Is there a bond in the 4fπ state of BeHe⁵⁺?

An electron in ℝ³ has H = −½Δ − 4/r_A − 2/r_B in atomic units, with A and B fixed R apart. In ξ = (r_A+r_B)/R and η = (r_B−r_A)/R, the level that becomes 4f in the united atom, 4fπ, has axial angular momentum m = 1, no node in ξ and 2 nodes in η. With its energy E(R), does W = E + 8/R have a well, or dip under its limit at infinite R?

Bounds are rounded outwards (lower ones down, upper ones up), with distances after "good to" rounded up. The percentage and the limit on t come from the printed numbers, and are rounded down.

2pπ, 3dπ and 4fπ never cross, so at large R they end at −2 (n = 2 on A), −8/9 (n = 3 on A) and −1/2 (n = 2 on B) (in a tie B's state is lower, as it feels the larger neighbour), 4fπ with parabolic numbers n₁ = 0, n₂ = 0. There W ≈ −1/2 + 4/R + 6/R³ (uncertified), which repels at long range through the charges 4 and 1 of the fragments.

With E = −2p²/R², 2r_Ar_B(H−E) is the sum of X = −∂(ξ²−1)∂ + 1/(ξ²−1) + p²(ξ²−1) − 6Rξ on ξ > 1 and Y = −∂(1−η²)∂ + 1/(1−η²) + p²(1−η²) − 2Rη on |η| < 1. X's lowest eigenvalue α and Y's third β grow with p and cancel at the level, so 4fπ lies above a trial energy exactly when α + β > 0 there. On Laguerre and Legendre series, X and Y are diagonal plus a sum of squares. Dropping the squares beyond a cut gives exact floors under α and β, and zeroing the coefficients beyond it gives ceilings. At R = 56.2, cuts at N Laguerre and L Legendre terms give:
N | L | W ≥ | W ≤ | above −1/2?
2 | 10 | −3.3289 | −0.3753 | undecided
2 | 12 | −2.1977 | −0.4117 | undecided
2 | 14 | −1.1834 | −0.4246 | undecided
2 | 16 | −0.7562 | −0.4280 | undecided
2 | 18 | −0.4700 | −0.4287 | yes
2 | 20 | −0.4291 | −0.4287 | yes

By the virial theorem the product RE falls as R grows, with slope −⟨−½Δ⟩. So a floor under E at R keeps W ≥ −1/2 inwards as far as (RE + 8)/(−1/2). From R = 80:
E(80) ≥ −0.55, so RW ≥ 80×(−0.55) + 8 = −36, good to 72.
E(72) ≥ −0.556, so RW ≥ 72×(−0.556) + 8 = −32.032, good to 64.1.
E(64.1) ≥ −0.563, so RW ≥ 64.1×(−0.563) + 8 = −28.0883, good to 56.2.
E(56.2) ≥ −0.572, so RW ≥ 56.2×(−0.572) + 8 = −24.1464, good to 48.3.
E(48.3) ≥ −0.583, so RW ≥ 48.3×(−0.583) + 8 = −20.1589, good to 40.4.
E(40.4) ≥ −0.599, so RW ≥ 40.4×(−0.599) + 8 = −16.1996, good to 32.4.
E(32.4) ≥ −0.624, so RW ≥ 32.4×(−0.624) + 8 = −12.2176, good to 24.5.
E(24.5) ≥ −0.664, so RW ≥ 24.5×(−0.664) + 8 = −8.268, good to 16.6.
E(16.6) ≥ −0.741, so RW ≥ 16.6×(−0.741) + 8 = −4.3006, good to 8.7.
E(8.7) ≥ −0.965, so RW ≥ 8.7×(−0.965) + 8 = −0.3955, good to 0.8.
E(0.8) ≥ −1.14, so RW ≥ 0.8×(−1.14) + 8 = 7.088, which isn't negative.
These 11 steps (80 ms) prove W ≥ −1/2 for all R ≤ 80. They exclude neither a well above −1/2 nor one beyond 80. The 4/R alone would allow steps of 4/(1/2) ≈ 8; the first is 8, and the shortest but the last 7.9.

At R = 56.2, E ≤ −0.57114 lies at least 0.0711 under −1/2, which is at least 49.9% of the repulsion 8/56.2. Multiplying both charges by t and dividing R by t multiplies E by t² and the repulsion by t³, so 4fπ would dip under its limit for t < 0.499.